Ground-state bootstrap of three planar rotors with chiral coupling

The angles φⱼ have period 2π, and nⱼ = −i ∂/∂φⱼ has no cut-off. H = n₁² + n₂² + n₃² + V, with
  V = −cos φ₁ − 4 cos φ₃ + 4 sin(φ₁ − φ₂) + 4 sin(φ₂ − φ₃).
Bound the ground energy E₀ on both sides.

Bounds, including derived ones, are rounded outwards (lower ones down, upper ones up). Gaps and growth factors come from the printed numbers.

The ground state is invariant under (φ₁, φ₂, φ₃) → (−φ₁, −φ₂ + π, −φ₃). For an angle θ, write i[H, θ] = 2κm with [θ, m] = i, and V′ = i[m, V]. The stationarity of m sin tθ is the recursion 2κt⟨m cos tθ m⟩ = ⟨V′ sin tθ⟩ − ½κt³⟨cos tθ⟩. For instance, at t = 1:
  θ = φ₁: κ = 1, m = n₁, V′ = sin φ₁ + 4 cos(φ₁ − φ₂)
    ⟨m cos θ m⟩ = 0.25 − 0.25⟨cos φ₁⟩ + ⟨sin φ₂⟩ − 0.25⟨cos 2φ₁⟩ + ⟨sin(2φ₁ − φ₂)⟩
  θ = φ₁ − φ₂: κ = 2, m = 0.5n₁ − 0.5n₂, V′ = 0.5 sin φ₁ + 4 cos(φ₁ − φ₂) − 2 cos(φ₂ − φ₃)
    ⟨m cos θ m⟩ = (⟨cos φ₂⟩ − 4⟨sin(φ₁ − φ₃)⟩ − 4⟨cos(φ₁ − φ₂)⟩ − ⟨cos(2φ₁ − φ₂)⟩ + 8⟨sin(2φ₁ − 2φ₂)⟩ − 4⟨sin(φ₁ − 2φ₂ + φ₃)⟩)/16
  θ = φ₂ − φ₃: κ = 2, m = 0.5n₂ − 0.5n₃, V′ = −2 sin φ₃ − 2 cos(φ₁ − φ₂) + 4 cos(φ₂ − φ₃)
    ⟨m cos θ m⟩ = 0.25⟨cos φ₂⟩ − 0.25⟨sin(φ₁ − φ₃)⟩ − 0.25⟨cos(φ₂ − φ₃)⟩ − 0.25⟨cos(φ₂ − 2φ₃)⟩ + 0.25⟨sin(φ₁ − 2φ₂ + φ₃)⟩ + 0.5⟨sin(2φ₂ − 2φ₃)⟩

For a real periodic F, H is the local energy ε = (H exp F)/exp F plus a positive form in the operators ∂ⱼ − ∂ⱼF. Take
  F = 0.8 cos φ₃ − 0.6 sin(φ₁ − φ₂) − 0.7 sin(φ₂ − φ₃)
  ∂₁F = −0.6 cos(φ₁ − φ₂)
  ∂₂F = 0.6 cos(φ₁ − φ₂) − 0.7 cos(φ₂ − φ₃)
  ∂₃F = −0.8 sin φ₃ + 0.7 cos(φ₂ − φ₃)
  ε = −1.17 − cos φ₁ + 0.56 sin φ₂ − 3.2 cos φ₃ + 0.42 cos(φ₁ − φ₃) + 2.8 sin(φ₁ − φ₂) + 2.6 sin(φ₂ − φ₃) + 0.32 cos 2φ₃ − 0.56 sin(φ₂ − 2φ₃) − 0.36 cos(2φ₁ − 2φ₂) + 0.42 cos(φ₁ − 2φ₂ + φ₃) − 0.49 cos(2φ₂ − 2φ₃)
A sum of squares proves ε ≥ −7.7, so E₀ ≥ −7.7. With more harmonics,
  F = 0.02 cos φ₁ − 0.17 sin φ₂ + 1.21 cos φ₃ − 0.73 sin(φ₁ − φ₂) − 0.79 sin(φ₂ − φ₃) + 0.1 sin(φ₂ − 2φ₃)
  ε = −1.9287 − 0.8559 cos φ₁ + 0.7713 sin φ₂ − 2.6873 cos φ₃ + 0.0002 cos 2φ₁ + 0.5767 cos(φ₁ − φ₃) + 2.54 sin(φ₁ − φ₂) − 0.01445 cos 2φ₂ + 2.178 sin(φ₂ − φ₃) + 0.74905 cos 2φ₃ − 0.0146 sin(2φ₁ − φ₂) − 0.073 cos(φ₁ − 2φ₃) + 0.1241 cos(φ₁ − 2φ₂) − 0.1343 cos(2φ₂ − φ₃) − 0.4559 sin(φ₂ − 2φ₃) − 0.5329 cos(2φ₁ − 2φ₂) + 0.5767 cos(φ₁ − 2φ₂ + φ₃) − 0.6071 cos(2φ₂ − 2φ₃) + 0.242 sin(φ₂ − 3φ₃) − 0.073 cos(φ₁ − 2φ₂ + 2φ₃) + 0.237 cos(2φ₂ − 3φ₃) − 0.025 cos(2φ₂ − 4φ₃)
Now ε ≥ −7.38, so E₀ ≥ −7.38.

At level L, an operator O combines products of up to L of V's exponentials, and of up to L − 1 with one nⱼ. Every state has ⟨O†O⟩ ≥ 0, and the ground state is stationary and has ⟨O†[H, O]⟩ ≥ 0 too. The least and greatest ⟨H⟩ that they allow bound E₀, by exactly checked semidefinite duals. The gap is from the lower bound to the best trial energy, relative to the zero-point energy, E₀ − min V ≈ 4.33.

L | operators | lower, from ⟨O†O⟩ alone | lower | upper | gap | seconds
1 | 12 | −7.16 | −7.06 | none | 0.091 | 0.09
2 | 62 | −6.700 | −6.676 | −5.53 | 0.0025 | 6

Trial states give E₀ ≤ −6.15 (a product state) and E₀ ≤ −6.665 (all |nⱼ| ≤ 9). With constraints left out at level 2:

restriction | lower | distance from the best trial energy grows by
no exponential multiplies an nⱼ | −6.754 | ×8.1
only multiples of one term's angle | −6.683 | ×1.6
no new operator uses φ₁ | −6.684 | ×1.7
no new operator uses φ₂ − φ₃ | −6.704 | ×3.5
no new operator uses φ₃ | −6.697 | ×2.9

The constraints bound other means too. The last two columns are uncertified.

mean of | certified at level 2, with ⟨H⟩ ≤ the trial energy | an optimum of ⟨O†O⟩ ≥ 0 at level 1 | product state
sin(φ₁ − φ₂) | [−0.740, −0.718] | −0.73 | −0.66
sin(φ₂ − φ₃) | [−0.762, −0.749] | −0.76 | −0.75
cos φ₁ | [−0.612, −0.578] | −0.52 | −0.77
cos φ₃ | [0.8249, 0.8331] | 0.82 | 0.87
n₁² | [0.389, 0.438] | 0.30 | 0.48
n₁n₂ | [−0.330, −0.303] | −0.25 | 0 within 10⁻⁴
n₃² | [0.840, 0.858] | 0.70 | 0.90

The mean of −cos φ₁ is provably positive, so that term is frustrated. O = −sin φ₁ + 0.8 sin φ₃ + 0.5 cos(φ₂ − φ₃) has zero mean, ⟨O[H, O]⟩ ≤ 0.861 and ⟨O²⟩ ≥ 0.915, so E₁ − E₀ ≤ 0.941 (diagonalization gives 0.722). The harmonic approximation min V + ½Σω, with min V ≈ −11 and ω ≈ 0.65, 3.44, 5.08, gives −6.415, which is provably too high.